Extending a lower bound as orbitals are added: 4 electrons in 4 orbitals of methyl isocyanate

Methyl isocyanate (C₂H₃NO, SMILES CN=C=O, with its heavy atoms numbered from the left). Its heavy atoms lie in the xy plane. Bond lengths in Å: N–C3 1.19; C3–O 1.16. We keep 4 electrons in 4 localized RHF/6-31G* orbitals, and freeze the other 26. Filled in the mean field: 1 = π(C3–O), 2 = πz(N–C3). Empty: 3 = πz*(N–C3–O), 4 = π*(N–C3–O).

Let a_p and b_p remove an up and a down electron from orbital p, and E_pq = a_p†a_q + b_p†b_q. Then H = Σ h_pq E_pq + ½ Σ (pq|rs) (E_pq E_rs − δ_qr E_ps) is defined by these rounded integrals, with h_pq = h_qp and (pq|rs) = (qp|rs) = (rs|pq). Any others are set to zero. That can drop small repulsion integrals, apart from their mean field, which we add to h. With that and the rounding, this H is only a model of the active space. Energies are in millihartree.
h11 = −1795, h22 = −1650, h33 = −1337, h44 = −1337, h14 = 5, h23 = 61
(11|11) = 668, (11|22) = 279, (11|33) = 426, (11|44) = 468, (22|22) = 576, (22|33) = 471, (22|44) = 433, (33|33) = 529, (33|44) = 493, (44|44) = 543
(13|13) = 9, (14|14) = 105, (23|23) = 114, (24|24) = 11, (34|34) = 21
(11|14) = 118, (11|23) = −72, (22|14) = −63, (22|23) = 81, (33|14) = −29, (33|23) = −31, (44|14) = −32, (44|23) = −36
(12|13) = −3, (12|24) = −3, (12|34) = 3, (13|24) = 2, (13|34) = −4, (14|23) = −2, (24|34) = −4

We have numbered the empty orbitals roughly in order of falling occupation, from a preliminary diagonalization of the whole active space. We begin with orbitals 1 to 3, dropping every term of H that has another, and then bring back orbital 4. H, E₀, the operators and the sums over orbitals always refer to the orbitals kept so far.

E₀ is the lowest energy of this finite-basis H for 4 electrons with total spin 0. ⟨H⟩ is linear in the moments γ_pq = ⟨E_pq⟩ and Γ(pq|rs) = ⟨E_pq E_rs⟩ − δ_qr γ_ps, the spin-free one- and two-electron reduced density matrices (RDMs). As H is real, we can take the state to be real, with γ_pq = γ_qp and Γ(pq|rs) = Γ(rs|pq) = Γ(qp|sr). Minimizing ⟨H⟩ over all values of the moments that meet a chosen set of necessary conditions is a semidefinite program, and gives a lower bound (the variational 2-RDM method, or bootstrap).

Our operators are the excitations E_pq, the triplet excitations M_pq = √6 b_p†a_q, the singlet pairs S_pq = b_q a_p + b_p a_q, the triplet pairs T_pq = √6 a_q a_p, the hole pairs S† and T†, and c_p = √2 a_p and c†. The square roots only clear fractions. Averaging a state over all directions of its spin leaves γ and Γ unchanged, so we always do so, for trial states too. Then γ and Γ determine the averages of our operators' products. Normal ordering gives
⟨E_pq†E_rs⟩ = δ_pr γ_qs + Γ(qp|rs)
⟨M_pq†M_rs⟩ = 3δ_pr γ_qs − Γ(qp|rs) − 2Γ(qs|rp)
⟨S_pq†S_rs⟩ = Γ(pr|qs) + Γ(ps|qr)
⟨T_pq†T_rs⟩ = Γ(pr|qs) − Γ(ps|qr)
For holes, add 2δ_pq w_rs + 2δ_rs w_pq − δ_ps w_rq − δ_rq w_ps to each Γ(pq|rs), where w = δ − γ.

The N-representability conditions that we impose are:
- Sum rules, two for the number of electrons and one for the total spin: Σ γ_pp = 4, Σ_r Γ(pq|rr) = 3γ_pq and Σ_r Γ(pr|rq) = 0.
- Box bounds: 0 ≤ γ_pp ≤ 2, 0 ≤ Γ(pp|qq) ≤ 4, and any other γ is within ±1 and Γ within ±2.
- ⟨A†A⟩ ≥ 0 for each single operator A above.
- The square O†O has ⟨O†O⟩ ≥ 0 for every real combination O of the operators in a chosen basis, so that their moment matrix ⟨A†B⟩ is positive semidefinite. It has a block for each type of operator, and the constant 1 counts as type E. Complete blocks give the P (S, T), Q (S†, T†) and G (E, M) conditions. With only two holes, as at the start, Q alone would already be exact.

This H is small enough to diagonalize, so we do that first. To make a trial state, we take the main kets of the exact lowest state, and optimize and round their amplitudes. This trial state, which we don't normalize, gives an upper bound. In its kets, pq creates the singlet pair a_p†b_q† + a_q†b_p†, and pp creates a_p†b_p†.
ψ = 500|11 22⟩ − 51|11 33⟩ − 10|11 23⟩ − 3|22 33⟩
Its energy is U ≈ −4541.729, and its correlation energy, counted from its first ket, is 11.7. The orbitals hold 2.00, 1.98 and 0.02 electrons. By the gap we mean U minus the lower bound, and by a gain or loss a rise or fall of the lower bound. We also solve with complete blocks beforehand, and use that bound and E₀ to judge our progress and decide when to stop.

We start with these operators in the basis:
Complete blocks: S, T
The bound is then −4609.8.

At each step we look for single operators or small groups that would rule out the current minimizer, and shortlist them, mainly by cheap estimates that use ψ. We try each candidate by solving again, and keep the one that raises the bound most per operator. Those that we show or work through are picked afterwards: the winner, and a sample that favours large gains and violations. Choices are made before rounding, and ties or very near ties are broken arbitrarily. Gains, losses and computed bounds follow from the rounded gaps, so a very small gain or loss shows as zero. Moments, matrix entries, weights and other diagnostics are each rounded from unrounded values, so they can disagree in the last digits, or show as zero when small. Numbers are computed in floating point unless they are called proved. Proved bounds are rounded outwards, and the windows between them come from the printed numbers, as do percentages. By the minimizer we mean the optimal moments, taken near their analytic centre if they aren't unique.

In tables, O combines the new operators, and perhaps some already in the basis, so that its square has a negative average at the minimizer.

Steps 1 to 3, showing only what we keep:
step | gap | add | O | ⟨O†O⟩ | in ψ | gain
1 | 68.1 | S22†, S23† | S22† + S23† | −1.5 | 0.03 | 60.8
2 | 7.30 | S33† | S22† + 0.1 S33† | −0.080 | <0.0001 | 5.68
3 | 1.615 | S11† | S11† − S22† | −7.9 | 0.04 | 1.613

With 4 operators added, the gap is 0.002. We stop here, and accept this gap against the 0.001 that complete blocks would leave. We try removing each operator in turn, and drop S12, S13, T12, T13 and T23, which add little. The gap is then 0.002.

The sum-of-squares certificate for the conditions that we chose, rounded to rational numbers and verified in exact arithmetic, proves E₀ ≥ −4541.731.

With the trial state, we have proved −4541.731 ≤ E₀ ≤ −4541.729, a window of 0.002, or 0.017% of ψ's correlation energy. Our earlier diagonalization gave E₀ ≈ −4541.730, so the lower bound is off by 0.001 and the upper by 0.001.

Now bring back orbital 4, π*(N–C3–O). That can lower E₀, so the last lower bound need not hold.

As before, we first diagonalize H, solve with complete blocks, and make a trial state:
ψ = 100|11 22⟩ − 10|11 33⟩ − 8|22 44⟩ − 2|11 23⟩ − 2|14 22⟩ + |14 33⟩ + |33 44⟩
Its energy is U ≈ −4550.047, and its correlation energy, counted from its first ket, is 20. The orbitals hold 1.99, 1.98, 0.02 and 0.01 electrons.

With the basis that we have, the bound is −5968.

The dual solution is a certificate: it writes ⟨H⟩ as the bound plus nonnegative terms, such as weighted squares. A term's slack is its value in ψ, so the slacks add up to the gap and show where the bound, or ψ, falls short. In a tight certificate, an operator's square can therefore have a large weight only if the operator nearly annihilates ψ. A certificate's split into squares isn't unique, so squares that we quote in different places can come from different splits.

No operator in the basis acts on the new orbital yet. So for as long as box bounds account for over 30% of the gap, we try whole classes of operators that do, and keep the class that gains most per operator if it closes at least a fifth of the gap. The gap is 1418.
Terms with most slack, taking at most one from each block: 300(2 + Γ(11|14)) has 588; 105(2 + Γ(14|14)) has 193; 164(1 − γ14) has 170.
The off-diagonal moments that lower the minimizer's energy most, relative to ψ, are Γ(11|14) = −2 (−0.04 in ψ; coefficient 236 in ⟨H⟩, counting every term with this moment), Γ(11|23) = 1.93 (−0.07 in ψ; coefficient −144 in ⟨H⟩) and Γ(14|22) = 2 (−0.07 in ψ; coefficient −126 in ⟨H⟩).
add | gain
E14, E24, E34 | 4
E14, E24, E34, E41, E42, E43, E44 | 344
E41, E42, E43 | 4
M14, M24, M34 | 72
M14, M24, M34, M41, M42, M43, M44 | 484
M41, M42, M43 | 22
S14, S24, S34, S44 | 806
S14†, S24†, S34†, S44† | 979
T14, T24, T34 | 9
T14†, T24†, T34† | 7
We keep S14†, S24†, S34† and S44†.

The gap is 439.
Slack in each block or other part of the certificate, leaving out any that rounds to zero: box bounds 393, single operators 7, S 4, S† 35.
Terms with most slack: 72(2 + Γ(23|44)) has 144; 68(2 + Γ(14|33)) has 136.
Off the diagonal, the energy is lowered most by Γ(11|23) = 1.95 (−0.07 in ψ; coefficient −144 in ⟨H⟩), Γ(11|14) = −0.99 (−0.04 in ψ; coefficient 236 in ⟨H⟩), Γ(14|22) = 1.11 (−0.07 in ψ; coefficient −126 in ⟨H⟩) and Γ(34|34) = −1.98 (0.00 in ψ; coefficient 21 in ⟨H⟩).
add | gain
E14, E24, E34 | 120
E14, E24, E34, E41, E42, E43, E44 | 221
E41, E42, E43 | 74
M14, M24, M34 | 124
M14, M24, M34, M41, M42, M43, M44 | 232
M41, M42, M43 | 22
S14, S24, S34, S44 | 104
T14, T24, T34 | 138
T14†, T24†, T34† | 76
We keep T14, T24 and T34.

The gap is 301.
Terms with most slack: 68(2 + Γ(14|33)) has 136; 68(1 + γ14) has 65; the square of S11† + 0.56 S14† + 0.51 S44† + 0.45 S33† + … with weight 26 has 37.
Off the diagonal, the energy is lowered most by Γ(11|14) = −0.99 (−0.04 in ψ; coefficient 236 in ⟨H⟩), Γ(14|22) = 1.11 (−0.07 in ψ; coefficient −126 in ⟨H⟩) and Γ(34|34) = −1.97 (0.00 in ψ; coefficient 21 in ⟨H⟩).
add | gain
E14, E24, E34 | 10
E14, E24, E34, E41, E42, E43, E44 | 110
E41, E42, E43 | 0
M14, M24, M34 | 10
M14, M24, M34, M41, M42, M43, M44 | 116
M41, M42, M43 | 0
S14, S24, S34, S44 | 114
T14†, T24†, T34† | 0
We keep S14, S24, S34 and S44.

We try the classes once more, but the one that gains most per operator would close less than a fifth of the gap, so we leave it out.

Step 1. The gap is 187.4. We try 22 candidates, and show 9.
Terms with most slack: 68(2 + Γ(14|33)) has 136.
add | O | ⟨O†O⟩ | in ψ | gain
E12, E13, E43 | E43 + 0.7 E12 − 0.7 E13 | −5.5 | 0.02 | 15.8
E14, E23, E32 | E14 − 0.8 E23 − 0.5 E32 | −4.9 | 0.36 | 15.7
E14, E23, E33 | E14 − 0.7 E23 + 0.7 E33 | −5.6 | 0.03 | 141.3
E14, E33 | E14 + E33 | −3.9 | 0.05 | 133.2
M14, M23 | M14 − M23 | −4.0 | 0.10 | 6.0
T12 | T34 + 0.5 T12 | −2.5 | 1.5 | 21.6
T13 | T13 + T24 | −8.0 | 0.10 | 26.8
T23 | T14 + T23 | −7.8 | 0 | 3.9
T12†, T24† | T12† + T24† | −8.0 | 0.05 | 10.9
We keep E14 and E33. The new certificate has E33 in the square of E14 + 0.73 E33, with weight 47.

Step 2. The gap is 54.2. We try 23 candidates, and show 10.
Slack by part: box bounds 44, single operators 1, E 2, S 3, S† 3, T 1.
(a) The minimizer has Γ(12|34) = −2 (0.00 in ψ; coefficient 6 in ⟨H⟩), Γ(14|32) = 2 (0.00 in ψ; coefficient −4 in ⟨H⟩), Γ(11|33) = 0.02, Γ(13|31) = −0.01, Γ(22|44) = 0.01 and Γ(24|42) = −0.01. For O = T13 + T24,
⟨O†O⟩ = [Γ(11|33) − Γ(13|31)] + [Γ(22|44) − Γ(24|42)] + 2[Γ(12|34) − Γ(14|32)] = 0.03 + 0.02 − 8.00 = −7.95, against 0.10 in ψ.
Adding T13 would constrain Γ(12|34), Γ(14|32) and Γ(13|34), whose box-bound terms have slack 12 + 8 + 4 = 24. It gains 19.9.
(b) The minimizer has Γ(13|34) = 2 (0.00 in ψ; coefficient −8 in ⟨H⟩), γ33 = 0.04, γ44 = 0.03, Γ(11|44) = 0.02, Γ(14|33) = −0.06, Γ(14|41) = 0.01 and Γ(33|33) = 0.04. For O = M14 + M33,
⟨O†O⟩ = [3γ44 − 2Γ(11|44) − Γ(14|41)] + [3γ33 − 3Γ(33|33)] − 2[2Γ(13|34) + Γ(14|33)] = 0.04 + 0.00 − 7.88 = −7.84, against 0.04 in ψ.
Adding M14 and M33 would constrain Γ(13|34), whose box-bound term has slack 4. They gain 4.0.
(c) The minimizer has Γ(23|32) = 0.01. For O = E14 − E23,
⟨O†O⟩ = [γ44 + Γ(14|41)] + [γ33 + Γ(23|32)] − 2Γ(14|32) = 0.04 + 0.05 − 4.00 = −3.91, against 0.03 in ψ.
Adding E23 would constrain Γ(14|32), whose box-bound term has slack 8. It gains 8.1.
Gains from other candidates: E12 and E43 → 12.0; S13 → 3.9; S12† → 3.9; T12 → 17.2; T23 → 4.0; T13† and T24† → 15.9; T14† and T23† → 4.0.
We keep T13, which takes a triplet pair from π(C3–O) and πz*(N–C3–O). Since T13 takes an electron from the nearly empty πz*(N–C3–O), it nearly annihilates ψ, and its square averages to only 0.062 there. The new certificate has T13 in the square of T13 + 0.71 T24 − 0.35 T34, with weight 2.8, and its cross terms with T13 supply all of the coefficient −4 of Γ(14|32) in ⟨H⟩.

Step 3. The gap is 34.3. We try 23 candidates, and show 8.
Terms with most slack: 4.0(2 − Γ(14|23)) has 8; 4.0(2 + Γ(13|24)) has 8.
(a) The minimizer has Γ(14|23) = 2 (0.00 in ψ; coefficient −4 in ⟨H⟩) and Γ(13|24) = −2 (0.00 in ψ; coefficient 4 in ⟨H⟩). For A = T12† and B = T34†,
⟨A†A⟩ = 6 − 3γ11 − 3γ22 + Γ(11|22) − Γ(12|21) = 0.07
⟨A†B⟩ = Γ(13|24) − Γ(14|23) = −4, ⟨B†B⟩ = 6 − 3γ33 − 3γ44 + Γ(33|44) − Γ(34|43) = 5.85
So O = A + 0.5B has ⟨O†O⟩ = −2.5, against 1.5 in ψ.
Adding T12† and T34† would constrain Γ(14|23) and Γ(13|24), whose box-bound terms have slack 8.0 + 8.0 = 16.0. They gain 13.3.
(b) The minimizer has Γ(14|23) = 2 (0.00 in ψ; coefficient −4 in ⟨H⟩), Γ(13|24) = −2 (0.00 in ψ; coefficient 4 in ⟨H⟩), Γ(11|22) = 3.89, Γ(12|21) = −1.96, Γ(33|44) = 0.04 and Γ(34|43) = −0.03. For O = T34 + 0.5 T12,
⟨O†O⟩ = [Γ(33|44) − Γ(34|43)] + 0.25[Γ(11|22) − Γ(12|21)] + [Γ(13|24) − Γ(14|23)] = 0.07 + 1.46 − 4.00 = −2.47, against 1.5 in ψ.
Adding T12 would constrain Γ(14|23) and Γ(13|24), whose box-bound terms have slack 8.0 + 8.0 = 16.0. It gains 13.4.
(c) The minimizer has Γ(12|34) = −2 (0.00 in ψ; coefficient 6 in ⟨H⟩) and Γ(14|32) = −1.97 (0.00 in ψ; coefficient −4 in ⟨H⟩). For A = S13† and B = S24†,
⟨A†A⟩ = 2 − γ11 − γ33 + Γ(11|33) + Γ(13|31) = 0.00
⟨A†B⟩ = Γ(12|34) + Γ(14|32) = −3.97, ⟨B†B⟩ = 2 − γ22 − γ44 + Γ(22|44) + Γ(24|42) = 0.01
So O = A + B has ⟨O†O⟩ = −7.9, against 0.04 in ψ.
Adding S13† would constrain Γ(12|34), whose box-bound term has slack 4.0. It gains 4.0.
Gains from other candidates: E12 and E43 → 4.0; E23 → 3.9; E32 → 7.5; S13 → 5.7; T23 → 4.0.
We keep T12, which takes a triplet pair from π(C3–O) and πz(N–C3).

Step 4. The gap is 20.94. We try 23 candidates, and show 8.
(a) The minimizer has Γ(13|42) = 2 (0.00 in ψ; coefficient 4 in ⟨H⟩), γ22 = 1.96, γ44 = 0.04, Γ(11|22) = 3.89, Γ(12|21) = −1.96, Γ(12|43) = −2.00, Γ(33|44) = 0.05 and Γ(34|43) = −0.04. For O = M12 + M34,
⟨O†O⟩ = [3γ22 − 2Γ(11|22) − Γ(12|21)] + [3γ44 − 2Γ(33|44) − Γ(34|43)] − 2[Γ(12|43) + 2Γ(13|42)] = 0.06 + 0.06 − 4.00 = −3.88, against 0.08 in ψ.
Adding M12 and M34 gains 3.87.
(b) The minimizer has Γ(12|34) = −2 (0.00 in ψ; coefficient 6 in ⟨H⟩) and Γ(14|32) = −1.98 (0.00 in ψ; coefficient −4 in ⟨H⟩). For A = S13† and B = S24†,
⟨A†A⟩ = 2 − γ11 − γ33 + Γ(11|33) + Γ(13|31) = 0.01
⟨A†B⟩ = Γ(12|34) + Γ(14|32) = −3.98, ⟨B†B⟩ = 2 − γ22 − γ44 + Γ(22|44) + Γ(24|42) = 0.01
So O = A + B has ⟨O†O⟩ = −7.9, against 0.04 in ψ.
Adding S13† gains 3.98.
(c) The minimizer has Γ(12|34) = −2 (0.00 in ψ; coefficient 6 in ⟨H⟩), Γ(14|32) = −1.98 (0.00 in ψ; coefficient −4 in ⟨H⟩), Γ(11|33) = 0.02, Γ(13|31) = −0.01, Γ(22|44) = 0.01 and Γ(24|42) = −0.01. For O = S13 + S24,
⟨O†O⟩ = [Γ(11|33) + Γ(13|31)] + [Γ(22|44) + Γ(24|42)] + 2[Γ(12|34) + Γ(14|32)] = 0.01 + 0.00 − 7.96 = −7.95, against 0.04 in ψ.
Adding S13 gains 6.15.
Gains from other candidates: E12 and E43 → 4.00; E21 and E34 → 4.00; E23 → 3.92; M13 and M24 → 3.81; T23 → 3.99.
We keep S13, which takes a singlet pair from π(C3–O) and πz*(N–C3–O). Since S13 takes an electron from the nearly empty πz*(N–C3–O), it nearly annihilates ψ, and its square averages to only 0.021 there. The new certificate has S13 in the square of S34 + S13 + 0.03 S24, with weight 17, and its cross terms with S13 supply 1.0 of the coefficient 6 of Γ(12|34) in ⟨H⟩.

Steps 5 to 9, showing only what we keep:
step | gap | add | O | ⟨O†O⟩ | in ψ | gain
5 | 14.79 | T23 | T14 + T23 | −8.0 | 0 | 4.00
6 | 10.79 | M22, M23 | M22 − 0.6 M23 | −0.044 | 0.010 | 2.82
7 | 7.97 | M33 | M33 + 0.7 M22 | −0.016 | 0.0002 | 0.55
8 | 7.42 | E11, E22, E23, E32 | E14 − 0.7 E23 + 0.3 E11 − 0.3 E22 − 0.2 E32 | −0.10 | 0.051 | 1.33
9 | 6.09 | S12 | S34 + 0.3 S12 | −0.16 | 0.18 | 1.39

With 25 operators added, the gap is 4.70. We stop here, and accept this gap against the 2.835 that complete blocks would leave. We try removing each operator in turn, and drop E33, M23, S24†, S34† and T12, which add little. The gap is then 4.73.

The sum-of-squares certificate for the conditions that we chose, rounded to rational numbers and verified in exact arithmetic, proves E₀ ≥ −4554.78. These are some of its main squares:
weight | operator | slack
215 | E23 − 0.15 E14 + 0.12 E32 + 0.11 E22 + … | 0.39
139 | S11† + 0.1 S44† + … | 0.27
112 | S44 + 0.1 S11 + 0.05 S14 + 0.04 S33 + … | 0.25
100 | S22† + 0.54 S23† + 0.1 S33† + … | 0.18
42 | S33 + 0.18 S23 + 0.12 S22 + … | 0.09
To see why E23 and E32 go together, note that E23|11 33⟩ = E32|11 22⟩. These kets have amplitudes −10 and 100 in ψ, so they cancel in E23 + 0.1 E32. Its square averages to 0.0018 in ψ, against 0.022 for E23 alone.
Note that S11†|22 44⟩ = S44†|11 22⟩. These kets have amplitudes −8 and 100 in ψ, so they cancel in S11† + 0.08 S44†. Its square averages to 0.00004 in ψ, against 0.026 for S11† alone.
Note that S44|22 44⟩ = S11|11 22⟩. These kets have amplitudes −8 and 100 in ψ, so they cancel in S44 + 0.08 S11. Its square averages to 0.00004 in ψ, against 0.026 for S44 alone.

With the trial state, we have proved −4554.78 ≤ E₀ ≤ −4550.04, a window of 4.74, or 24% of ψ's correlation energy. Our earlier diagonalization gave E₀ ≈ −4550.40, so the lower bound is off by 4.38 and the upper by 0.36.

Here is a summary, with the gaps that complete blocks would leave, alone and with the T1 and T2 conditions (⟨O†O + OO†⟩ ≥ 0 for every cubic O):
orbitals | operators kept | gap | with P, Q and G | with T1 and T2 too
3 | 8 | 0.002 | 0.001 | 0.001
4 | 28 | 4.73 | 2.835 | 0.399